Is there a bond in the 9lπg state of Li₂⁵⁺?

An electron in ℝ³ has H = −½Δ − 3/r_A − 3/r_B in atomic units, with A and B fixed R apart. In ξ = (r_A+r_B)/R and η = (r_B−r_A)/R, the level that becomes 9l in the united atom, 9lπg, has axial angular momentum m = 1, no node in ξ and 7 nodes in η. With its energy E(R), does W = E + 9/R have a well, or dip under its limit at infinite R?

Bounds are rounded outwards (lower ones down, upper ones up), with distances after "good to" rounded up. The percentage and the limit on t come from the printed numbers, and are rounded down.

At large R, 9lπg becomes the antisymmetric pair of n = 5 parabolic states with n₁ = 0, n₂ = 3, at −9/50. There W ≈ −9/50 + 6/R − 45/(2R²) − 125/R³ (uncertified), which repels at long range through the charges 3 and 2 of the fragments.

With E = −2p²/R², 2r_Ar_B(H−E) is the sum of X = −∂(ξ²−1)∂ + 1/(ξ²−1) + p²(ξ²−1) − 6Rξ on ξ > 1 and Y = −∂(1−η²)∂ + 1/(1−η²) + p²(1−η²) on |η| < 1. X's lowest eigenvalue α and Y's eighth β grow with p and cancel at the level, so 9lπg lies above a trial energy exactly when α + β > 0 there. On Laguerre and Legendre series, X and Y are diagonal plus a sum of squares. Dropping the squares beyond a cut gives exact floors under α and β, and zeroing the coefficients beyond it gives ceilings. At R = 26, cuts at N Laguerre and L Legendre terms of the right parity give:
N | L | W ≥ | W ≤ | above −9/50?
2 | 5 | −0.003 | 0.041 | yes
3 | 6 | 0.027 | 0.034 | yes
3 | 7 | 0.032 | 0.034 | yes

By the virial theorem the product RE falls as R grows, with slope −⟨−½Δ⟩. So a floor under E at R keeps W ≥ −9/50 inwards as far as (RE + 9)/(−9/50). From R = 150:
E(150) ≥ −0.202, so RW ≥ 150×(−0.202) + 9 = −21.3, good to 119.
E(119) ≥ −0.207, so RW ≥ 119×(−0.207) + 9 = −15.633, good to 87.
E(87) ≥ −0.218, so RW ≥ 87×(−0.218) + 9 = −9.966, good to 56.
E(56) ≥ −0.242, so RW ≥ 56×(−0.242) + 9 = −4.552, good to 26.
E(26) ≥ −0.314, so RW ≥ 26×(−0.314) + 9 = 0.836, which isn't negative.
These 5 steps (20 ms) prove W ≥ −9/50 for all R ≤ 150. They exclude neither a well above −9/50 nor one beyond 150. The 6/R alone would allow steps of 6/(9/50) ≈ 33.3; the first is 31, and the shortest but the last 30.

At R = 26, E ≤ −0.3130 lies at least 0.133 under −9/50, which is at least 38.4% of the repulsion 9/26. Multiplying both charges by t and dividing R by t multiplies E by t² and the repulsion by t³, so 9lπg would dip under its limit for t < 0.384.